Testing second-order perturbation theory for a Coulomb-plus-quadratic potential in two dimensions

(a) A particle in two dimensions has H = −∇² + V with V = r²/5 − 1/r (ħ²/2m = 1). E₀ is its lowest energy. Let C be the energy through second order in P = r²/5. First order is too high and the second-order term is negative, which suggests E₀ ≥ C. Prove or refute this.
(b) As in (a), with V = r²/3 − 1/r and P = r²/3.

Bounds are rounded outwards (lower ones down, upper ones up), and in the proof C is rounded towards E₀. Gaps and percentages come from the rounded numbers as printed.

(a) The ground state has no node, so work among radial states. Here ∇²ψ = ψ″ + ψ′/r, with weight r.

Without P the state is φ = e^(−r), at energy −1. Averaging over the normalized φ², ⟨rⁿ⁺¹⟩/⟨rⁿ⟩ = (n + 2)/2, so ⟨r²⟩ = 3/2, ⟨r³⟩ = 3, ⟨r⁴⟩ = 15/2 and ⟨r⁵⟩ = 45/2. Then the first order is ⟨r²/5⟩ = 3/10. The correction gφ solves −∇²g + 2g′ = 3/10 − r²/5, and matching powers gives g = −r³/30 − 3r²/40. The second order is
  ⟨g(P − 3/10)⟩ = ⟨−r⁵/150 − 3r⁴/200 + r³/100 + 9r²/400⟩ = −3/20 − 9/80 + 3/100 + 27/800 = −159/800
so C = −1 + 3/10 − 159/800 = −719/800 < −0.8987.

For real W(r), integrating ‖ψ′ + Wψ‖² by parts gives H = A†A + U, with A = d/dr + W and U = V + div W − W², where div W = W′ + W/r (it is enough to treat ψ that vanish near r = 0). As A†A ≥ 0, E₀ ≥ inf U, and a number lies under U if the difference can be written with no negative term. With W = br + a, U = (1/5 − b²)r² − 2abr + 2b − a² + (a − 1)/r, and inf U is largest near a = 1.00 and b = 0.155. For W = r/6 + 1,
  div W = 1/3 + 1/r and W² = r²/36 + r/3 + 1
  U = 31r²/180 − r/3 − 2/3
  U + 5/6 = 31r²/180 − r/3 + 1/6 = (1/6)(r − 1)² + r²/180 ≥ 0
so E₀ ≥ −5/6 > −0.8334. That exceeds C, so the claim is true here.

Upper bound. The mean energy of any trial state is at least E₀. The state ψ = e^(−ar) has ⟨rⁿ⁺¹⟩/⟨rⁿ⟩ = (n + 2)/(2a), and kinetic energy a². So ⟨H⟩ = a² + 3/(10a²) − 2a, which has a minimum near a = 1.18, and a = 5/4 gives E₀ ≤ 25/16 + 24/125 − 5/2 = −1491/2000 = −0.7455.

A more flexible state does better. Take ψ = (1 + 5r/6)φ with φ = e^(−5r/3), so that ψ′/φ = −25r/18 − 5/6. Averaging over the normalized φ², ⟨rⁿ⁺¹⟩/⟨rⁿ⟩ = 3(n + 2)/10, so ⟨1/r⟩ = 10/3, ⟨r⟩ = 3/5, ⟨r²⟩ = 27/50, ⟨r³⟩ = 81/125 and ⟨r⁴⟩ = 243/250. Then
  norm = ⟨25r²/36 + 5r/3 + 1⟩ = 3/8 + 1 + 1 = 19/8
  kinetic = ⟨625r²/324 + 125r/54 + 25/36⟩ = 25/24 + 25/18 + 25/36 = 25/8
  potential = ⟨5r⁴/36 + r³/3 + r²/5 − 25r/36 − 5/3 − 1/r⟩ = 27/200 + 27/125 + 27/250 − 5/12 − 5/3 − 10/3 = −14873/3000
and E₀ ≤ (25/8 − 14873/3000)/(19/8) = −5498/7125 < −0.7716.

So −0.8334 ≤ E₀ ≤ −0.7716, a gap of 4.6% of the kinetic energy (1.34). Numerically (uncertified) E₀ ≈ −0.77523. On the same scale the lower bound misses it by 4.3%, and the upper bounds −0.7455 and −0.7716 by 2.2% and 0.27%. C = −0.89875 lies below the numerical E₀ by 9.2% of that scale.

(b) Without P the state is φ = e^(−r), at energy −1. Averaging over the normalized φ², ⟨rⁿ⁺¹⟩/⟨rⁿ⟩ = (n + 2)/2, so ⟨r²⟩ = 3/2, ⟨r³⟩ = 3, ⟨r⁴⟩ = 15/2 and ⟨r⁵⟩ = 45/2. Then the first order is ⟨r²/3⟩ = 1/2. The correction gφ solves −∇²g + 2g′ = 1/2 − r²/3, and matching powers gives g = −r³/18 − r²/8. The second order is
  ⟨g(P − 1/2)⟩ = ⟨−r⁵/54 − r⁴/24 + r³/36 + r²/16⟩ = −5/12 − 5/16 + 1/12 + 3/32 = −53/96
so C = −1 + 1/2 − 53/96 = −101/96 < −1.0520.

With W = a, U = r²/3 − a² + (a − 1)/r, and inf U is largest near a = 1.07. For W = 7/6,
  div W = 7/(6r) and W² = 49/36
  U = r²/3 − 49/36 + 1/(6r)
  r(U + 1) = r³/3 − 13r/36 + 1/6 = (r − 1/2)²(r/3 + 2/9) + (1/9)(r − 1)² ≥ 0
so E₀ ≥ −1. That exceeds C, so the claim is true here.

Upper bound. The state ψ = e^(−ar) has ⟨rⁿ⁺¹⟩/⟨rⁿ⟩ = (n + 2)/(2a), and kinetic energy a². So ⟨H⟩ = a² + 1/(2a²) − 2a, which has a minimum near a = 1.25, and a = 4/3 gives E₀ ≤ 16/9 + 9/32 − 8/3 = −175/288 < −0.6076.

A more flexible state does better. Take ψ = (1 + 7r/8)φ with φ = e^(−7r/4), so that ψ′/φ = −49r/32 − 7/8. Averaging over the normalized φ², ⟨rⁿ⁺¹⟩/⟨rⁿ⟩ = 2(n + 2)/7, so ⟨1/r⟩ = 7/2, ⟨r⟩ = 4/7, ⟨r²⟩ = 24/49, ⟨r³⟩ = 192/343 and ⟨r⁴⟩ = 1920/2401. Then
  norm = ⟨49r²/64 + 7r/4 + 1⟩ = 3/8 + 1 + 1 = 19/8
  kinetic = ⟨2401r²/1024 + 343r/128 + 49/64⟩ = 147/128 + 49/32 + 49/64 = 441/128
  potential = ⟨49r⁴/192 + 7r³/12 + r²/3 − 49r/64 − 7/4 − 1/r⟩ = 10/49 + 16/49 + 8/49 − 7/16 − 7/4 − 7/2 = −3915/784
and E₀ ≤ (441/128 − 3915/784)/(19/8) = −9711/14896 < −0.6519.

So −1.0000 ≤ E₀ ≤ −0.6519, a gap of 24% of the kinetic energy (1.48). Numerically (uncertified) E₀ ≈ −0.65900. On the same scale the lower bound misses it by 23%, and the upper bounds −0.6076 and −0.6519 by 3.5% and 0.48%. C ≈ −1.05208 lies below the numerical E₀ by 27% of that scale.